TM gap above band 4 of a square photonic crystal of round rods, with plane group p4

Light in the plane of an infinite crystal obeys −∇²E = (2πν)² εE, for the field perpendicular to the plane, where ν is 1 over the vacuum wavelength. The cell is spanned by perpendicular vectors of length 1. With centres in fractional coordinates, ε = 12 in discs of radius 0.14 centred at (0.2, 0.6), (0.4, 0.2), (0.6, 0.8) and (0.8, 0.4); and ε = 1 elsewhere. Bound max ν₄(k) and min ν₅(k) over the Brillouin zone.

Bounds, including that on |k|, are rounded outwards (lower ones down, upper ones up). So are the percentages that bound gap/midgap, which come from the printed bounds on ν.

Wave vectors are listed in the reciprocal basis, so exp(2πi G·r) is periodic for integers G = (h, j), and |G|² = h² + j². The discs fill f = 4×π×0.14² ≈ 0.2463 of the cell. So ε has mean 3.709 and Fourier coefficients 11 × f F S, where F = 2J₁(x)/x at x = 2π|G| × radius, and S is the mean of exp(−2πi G·r) over the centres. These are the first few, with each entry calculated from unrounded values:

G | G² | x | F | S | coefficient
(1, 0) | 1 | 0.88 | 0.906 | −0.25 | −0.614
(1, 1) | 2 | 1.24 | 0.819 | −0.25 | −0.554
(2, 0) | 4 | 1.76 | 0.660 | −0.25 | −0.447
(2, 1) | 5 | 1.97 | 0.588 | 1 | 1.594
(1, 2) | 5 | 1.97 | 0.588 | −0.25 | −0.399
(2, 2) | 8 | 2.49 | 0.402 | −0.25 | −0.272
(3, 0) | 9 | 2.64 | 0.348 | −0.25 | −0.236

Write [g] for a function's matrix in the kept plane waves. Ritz's method, with [ε], gives upper bounds. By Cauchy–Schwarz, multiplication by a positive g is at least the operator that is [1/g]⁻¹ on those waves and 0 on the rest. Apply that to g = c − ε, with a constant c > 12. The omitted waves then decouple and see ε = c. So replacing [ε] by c − [1/g]⁻¹ gives lower bounds, so long as each omitted wave has |k + G|² ≥ cν².

Symmetry and time reversal leave 1/4 of the zone, a triangle with corners Γ = (0, 0), M = (1/2, 1/2) and M′ = (1/2, −1/2). There |k| ≤ 0.708, so c = (least omitted |G| − 0.708)²/0.72², rounded down, serves up to ν = 0.72. Where a coarse search puts the edges:

waves | next G² | c | ν₄ at (3/8, 1/8) | ν₅ at Γ | time
13 | 5 | 4.5 | ≤ 0.481, no lower bound | ≤ 0.732, no lower bound | 3 ms
45 | 16 | 20.9 | [0.441, 0.458] | [0.616, 0.675] | 8 ms
137 | 45 | 69.4 | [0.4538, 0.4560] | [0.6539, 0.6602] | 37 ms
349 | 113 | 189 | [0.45533, 0.45579] | [0.6577, 0.6590] | 0.3 s

With 349 waves, the symmetry points and corners have:

k | vacuum ν² | ν₄ | ν₅
Γ | 0, 1 (×4) | [0.420, 0.421] | [0.657, 0.659]
X = (1/2, 0) | 1/4 (×2), 5/4 (×4) | [0.453, 0.455] | [0.666, 0.668]
M | 1/2 (×4), 5/2 (×8) | [0.422, 0.424] | [0.659, 0.661]

The quadratic form is convex in k. So on a triangle, the top Ritz value in the centre's four lowest states is greatest at a corner, and bounds ν₄ from above. Five triangles give ν₄ ≤ 0.4825, as the worst cell keeps the better bound that the same test gave on a larger cell, from which it was cut:

corners | its ν there | bound kept from a larger cell
Γ, (1/4, 1/4), (1/2, 0) | 0.4556, 0.4681, 0.4683 | –
Γ, (1/2, 0), (1/4, −1/4) | 0.4518, 0.4783, 0.4668 | –
(1/4, −1/4), (1/2, 0), M′ | 0.4638, 0.4898, 0.4425 | 0.4825 on Γ, (1/2, 0), M′
(1/4, 1/4), (1/2, 1/4), (1/2, 0) | 0.4616, 0.4536, 0.4650 | –
(1/4, 1/4), M, (1/2, 1/4) | 0.4726, 0.4310, 0.4508 | –

For ν₅, take the lower-bound form, replace it by its tangent in k at the centre, and add a large penalty, of rank four, on its own four lowest states there. The least eigenvalue is then at most ν₅², and concave in k, so it's least at a corner. Five triangles give ν₅ ≥ 0.6264:

corners | its ν there
Γ, (1/4, 1/4), (1/4, 0) | 0.6410, 0.6496, 0.6595
Γ, (1/2, 0), (1/4, −1/4) | 0.6264, 0.6518, 0.6563
(1/4, −1/4), (1/2, 0), M′ | 0.6554, 0.6386, 0.6291
(1/4, 0), (1/4, 1/4), (1/2, 0) | 0.6616, 0.6486, 0.6517
(1/4, 1/4), M, (1/2, 0) | 0.6559, 0.6294, 0.6294

Now bisect the worst cell repeatedly, each half keeping its parent's bound if that is better.

triangles | max ν₄ ≤ | min ν₅ ≥ | gap/midgap ≥ | time
1 + 1 | 0.5500 | 0.4888 | not proved | 76 ms
5 + 5 | 0.4825 | 0.6264 | 25.9% | 0.4 s
20 + 20 | 0.4632 | 0.6514 | 33.7% | 1.8 s
80 + 80 | 0.4564 | 0.6574 | 36.0% | 8.6 s
240 + 240 | 0.4560 | 0.6577 | 36.2% | 23 s

So 0.4560 < ν < 0.6577 has no TM mode. Conversely ν₄ ≥ 0.4554 at (5/16, 5/32) and ν₅ ≤ 0.6590 at Γ, which encloses both edges and limits the ratio to 36.6%. Before rounding, the cutoff's uncertainty in those two levels makes up nearly all of the enclosures' combined width. Those two Ritz states hold 95% and 73% of their electric energy where ε = 12.

TE modes fill this gap: band 2 runs from below 0.417 at X = (1/2, 0) to above 0.672 at Γ.

With 145 waves and other sizes:

radius | max ν₄ | min ν₅
0.125 | [0.477, 0.484] | [0.702, 0.711]
0.135 | [0.459, 0.466] | [0.669, 0.682]
0.145 | [0.444, 0.450] | [0.630, 0.640]
0.155 | [0.431, 0.437] | [0.593, 0.602]

Raising ε anywhere lowers every frequency, so 0.484 < ν < 0.593 stays free of TM modes even if each radius errs independently by up to 0.015.